Ground-state phase diagram of the Ising model on the compressed body-centred tetragonal lattice

The infinite compressed body-centred tetragonal lattice consists of the integer points (x, y, z) with all three coordinates even or all odd, with metric R² = 2x² + 2y² + z². Each site has a spin σ = ±1, and H = Σ J σᵢσⱼ, counting each pair once, with couplings labelled by symmetry class.

class | R² | example | pairs per site
1 | 4 | (0,0,0) to (0,0,2) | 1
2 | 5 | (0,0,0) to (1,1,1) | 4
5 | 13 | (0,0,0) to (1,1,3) | 4
6 | 16 | (0,0,0) to (2,2,0), Δz = 0 | 2

Bound the ground-state energy per site, E₀, for all real J₁, J₂, J₅ and J₆.

With spatial averages C = ⟨σᵢσⱼ⟩, the energy per site is E = J₁C₁ + 4J₂C₂ + 4J₅C₅ + 2J₆C₆. An inequality that holds in every state of a small cluster can be averaged over all the cluster's symmetry images. That makes it a linear constraint on these moments in any configuration, periodic or not. Below, a, b, c, … are the values on a cluster's sites, in order, and brackets give the classes of their pairs.

On the triangle a (0,0,−2), b (0,0,0), c (1,1,1) [ab in class 1; bc in 2; ac in 5], ⟨(a−b+c)²⟩ = 3 − 2C₁ − 2C₂ + 2C₅ ≥ 1, as the sum is odd, so L₁ = 1 − C₁ − C₂ + C₅ ≥ 0.
On the sites of L₁, (b+c−a)² ≥ 1 gives L₂ = 1 − C₁ + C₂ − C₅ ≥ 0.
On the triangle a (0,0,0), b (2,2,0), c (1,1,1) [ac, bc in 2; ab in 6], (a+b−c)² ≥ 1 gives L₃ = 1 − 2C₂ + C₆ ≥ 0.
On (0,0,0), (2,2,0), (1,1,3) [ac, bc in 5; ab in 6], (a+b−c)² ≥ 1 gives L₄ = 1 − 2C₅ + C₆ ≥ 0.
On the sites of L₄, (a+b+c)² ≥ 1 gives L₅ = 1 + 2C₅ + C₆ ≥ 0.
On the sites of L₃, (a+b+c)² ≥ 1 gives L₆ = 1 + 2C₂ + C₆ ≥ 0.
On (0,0,0), (1,1,1), (0,0,2) [ac in 1; ab, bc in 2], (a−b+c)² ≥ 1 gives L₇ = 1 + C₁ − 2C₂ ≥ 0.
On the sites of L₁, (a+b−c)² ≥ 1 gives L₈ = 1 + C₁ − C₂ − C₅ ≥ 0.
On the sites of L₁, (a+b+c)² ≥ 1 gives L₉ = 1 + C₁ + C₂ + C₅ ≥ 0.
On the sites of L₇, (a+b+c)² ≥ 1 gives L₁₀ = 1 + C₁ + 2C₂ ≥ 0.

These, with the obvious 1 − C₆ ≥ 0, enclose a polytope with 9 vertices. As E is linear, its least value at a vertex bounds E₀ from below.

vertex | k with Lₖ = 0 | C₁ | C₂ | C₅ | C₆ | E
I | 1, 2, 3, 4, 7, 8 | 1 | 1 | 1 | 1 | J₁ + 4J₂ + 4J₅ + 2J₆
II | 1, 2, 5, 6, 9, 10 | 1 | −1 | −1 | 1 | J₁ − 4J₂ − 4J₅ + 2J₆
III | 3, 4, 5, 6, 7, 8, 9, 10 | −1 | 0 | 0 | −1 | −J₁ − 2J₆
IV | 2, 4, 8, 10 | −1/3 | −1/3 | 1 | 1 | (12J₅ + 6J₆ − J₁ − 4J₂)/3
V | 1, 2, 3, 4, 5, 6 | 1 | 0 | 0 | −1 | J₁ − 2J₆
VI | 1, 3, 5, 7 | 0 | 1/2 | −1/2 | 0 | 2J₂ − 2J₅
VII | 2, 4, 6, 10 | 0 | −1/2 | 1/2 | 0 | 2J₅ − 2J₂
VIII | 7, 8, 9, 10 | −1 | 0 | 0 | 1 | 2J₆ − J₁
IX | 1, 5, 7, 9 | −1/3 | 1/3 | −1 | 1 | (4J₂ + 6J₆ − J₁ − 12J₅)/3

Periodic structures realize these:
I: σ = +1 everywhere.
II: σ = −1 only where x ≡ 0 mod 2 (2-site cell).
III: σ = −1 only where x − z ≡ 0 mod 4 (2-site cell).
IV: σ = +1 only where z ≡ 0 mod 3 (3-site cell).
V: σ = −1 only where y ≡ 0, 1 mod 4 (4-site cell).
VI: σ = −1 only where x − z ≡ 0, 2 mod 8 (4-site cell).
VII: σ = −1 only where 3x − z ≡ 0, 2 mod 8 (4-site cell).
VIII: σ = −1 only where z ≡ 0, 1 mod 4 (4-site cell).
IX: σ = −1 only where z ≡ 0, 1, 2 mod 6 (6-site cell).

As all 9 are realized, the bound is always exact. A realized vertex is a ground state wherever no adjacent vertex (in brackets) is lower, for example:
VII: J₁ + 2J₆ ≥ 2J₂ + 6J₅ (II), 2J₂ ≥ J₁ + 2J₅ + 2J₆ (III), 2J₂ + 6J₅ + 6J₆ ≥ J₁ (IV), J₁ + 2J₂ ≥ 2J₅ + 2J₆ (V).
VIII: J₁ + 2J₂ + 2J₅ ≥ 0 (I), J₁ ≥ 2J₂ + 2J₅ (II), J₆ ≤ 0 (III), J₁ + 6J₅ ≥ 2J₂ (IV), J₁ + 2J₂ ≥ 6J₅ (IX).
IX: J₁ + 2J₂ + 6J₅ ≥ 0 (I), J₁ ≥ 4J₂ (II), 6J₅ ≥ J₁ + 2J₂ + 6J₆ (III), J₁ + 2J₂ + 6J₅ ≥ 6J₆ (VI), 6J₅ ≥ J₁ + 2J₂ (VIII).

The last table starts from the box in which each moment has its own range, and admits the Lₖ by cluster size. It counts the region's vertices and those that a structure realizes. The searches whose results were kept took 1 s.

inequalities | vertices | realized | relative volume
none | 16 | 2 | 8.00
up to 3 sites | 9 | 9 | 1.00